Quantum Max Cut on a graph with 7 vertices and 12 edges

On 7 qubits, hᵢⱼ = (1 − SWAPᵢⱼ)/2 projects on a singlet. Bound the top eigenvalue λ of Σ hᵢⱼ over the 12 edges 1–2, 1–6, 2–3, 2–5, 3–4, 3–5, 3–7, 4–5, 4–7, 5–6, 5–7, 6–7.

Bounds are rounded outwards (lower ones down, upper ones up). Percentages come from the printed bounds, and the share of λ that the matching achieves is rounded down.

Any state's score bounds λ from below. A maximum cut, {1,3,5,7} | {2,4,6}, misses 3–5, 3–7, 5–7, and scores 9/2 as a product state. Singlets on the matching 1–6, 3–7, 4–5 leave 1/4 on the other edges, and score 3 + 9/4 = 5.25.

From above, a star of d edges has Σh ≤ (d+1)/2, so the positive parts of 2⟨h⟩ − 1 form a fractional matching. Its dual, yᵢ + yⱼ ≥ 1 with y = 1/2 on every vertex, gives λ ≤ (12 + 3.5)/2 = 7.75.

Squares of Hermitian operators are nonnegative, and expand by h² = h and {hᵢⱼ, hᵢₖ} = (hᵢⱼ + hᵢₖ − hⱼₖ)/2. Images are under (2 6)(3 7).
  (3 − 2(h₁₂ + h₁₆))² = 9 − 6(h₁₂ + h₁₆) − 2h₂₆, weight 12
  (7 − 4(h₁₂ + h₂₃) − 3h₂₅)² = 49 − 26(h₁₂ + h₂₃) − 21h₂₅ − 8h₁₃ − 6(h₁₅ + h₃₅), weight 7, 2 images
  (2 − (h₂₃ + h₃₄ + h₃₅ + h₃₇))² = 4 − 1.5(h₂₃ + h₃₄ + h₃₅ + h₃₇) − 0.5(h₂₄ + h₂₅ + h₂₇ + h₄₅ + h₄₇ + h₅₇), weight 37, 2 images
  (4 − 2(h₃₄ + h₄₇) − 3h₄₅)² = 16 − 7(h₃₄ + h₄₇) − 9h₄₅ − 3(h₃₅ + h₅₇) − 2h₃₇, weight 4
  (8 − 2(h₂₅ + h₅₆) − 3(h₃₅ + h₅₇) − 5h₄₅)² = 64 − 15(h₂₅ + h₅₆) − 21(h₃₅ + h₅₇) − 30h₄₅ − 3(h₂₃ + h₂₇ + h₃₆ + h₆₇) − 5(h₂₄ + h₄₆) − 2h₂₆ − 7.5(h₃₄ + h₄₇) − 4.5h₃₇, weight 6
  (3 − 2(h₃₄ + h₃₇ + h₄₇))² = 9 − 6(h₃₄ + h₃₇ + h₄₇), weight 18
The weighted sum is ≥ 0, with constant 12×9 + 2×7×49 + 2×37×4 + 4×16 + 6×64 + 18×9 = 1700. Dropping non-edges, each coefficient of −h should reach 255:
  1–2, 1–6: 12×6 + 7×26 = 254, short by 1 each
  2–3, 6–7: 7×26 + 37×1.5 + 6×3 = 255.5
  2–5, 5–6: 7×21 + 37×0.5 + 6×15 = 255.5
  3–4, 4–7: 37×1.5 + 37×0.5 + 4×7 + 6×7.5 + 18×6 = 255
  3–5, 5–7: 7×6 + 37×1.5 + 37×0.5 + 4×3 + 6×21 = 254, short by 1 each
  3–7: 2×37×1.5 + 4×2 + 6×4.5 + 18×6 = 254, short by 1
  4–5: 2×37×0.5 + 4×9 + 6×30 = 253, short by 2
Since h ≤ 1, λ ≤ (1700 + 7)/255 < 6.6942.

Diagonalization certifies 6.05374 ≤ λ ≤ 6.05375. Measured from the lower end, the stars are 28% off and these squares 11%. At level k of a hierarchy, a semidefinite program finds the best sum of squares of degree-k polynomials in Paulis or swaps:
  Pauli level 1 (13 moments): λ ≤ 8.1138, 34% off
  swap level 1 (70 moments): λ ≤ 6.2548, 3.3% off
  Pauli level 2 (70 moments): λ ≤ 6.1982, 2.4% off
  swap level 2 (127 moments, 1 s): λ ≤ 6.05375, <0.001% off

Uncertified ⟨h⟩ at swap level 1 (in brackets, the top eigenstate), for one edge of each symmetry class: 0.68 (0.72) on 1–2, 0.60 (0.35) on 2–3, 0.57 (0.64) on 2–5, 0.46 (0.24) on 3–4, 0.22 (0.27) on 3–5, 0.53 (0.96) on 3–7, 0.67 (0.65) on 4–5. The relaxation puts 7.718 on the 21 pairs within {1…7}, where a total spin ≥ 1/2 allows (7 − 1)(7 + 3)/8 = 7.5. That constraint alone gives 6.1564, closing 49% of the gap.

Total spin 7/2 scores 0. For each lower total spin S, the top eigenvalue, and its bound from swap level 1 with ⟨hS²⟩ = S(S+1)⟨h⟩ imposed:
  S = 5/2, irrep [6,1], dimension 7 − 1 = 6: x/2 ≈ 3.077, where x⁴ − 16x³ + 90x² − 206x + 154 = 0; bound 3.078
  S = 3/2, irrep [5,2], dimension 21 − 7 = 14: 4.905; bound 4.981
  S = 1/2, irrep [4,3], dimension 35 − 21 = 14: 6.054; bound 6.151
Only S = 1/2 has a bound reaching λ.

By the printed squares alone, the matching achieves 5.25/6.6942 ≥ 78.4% of λ.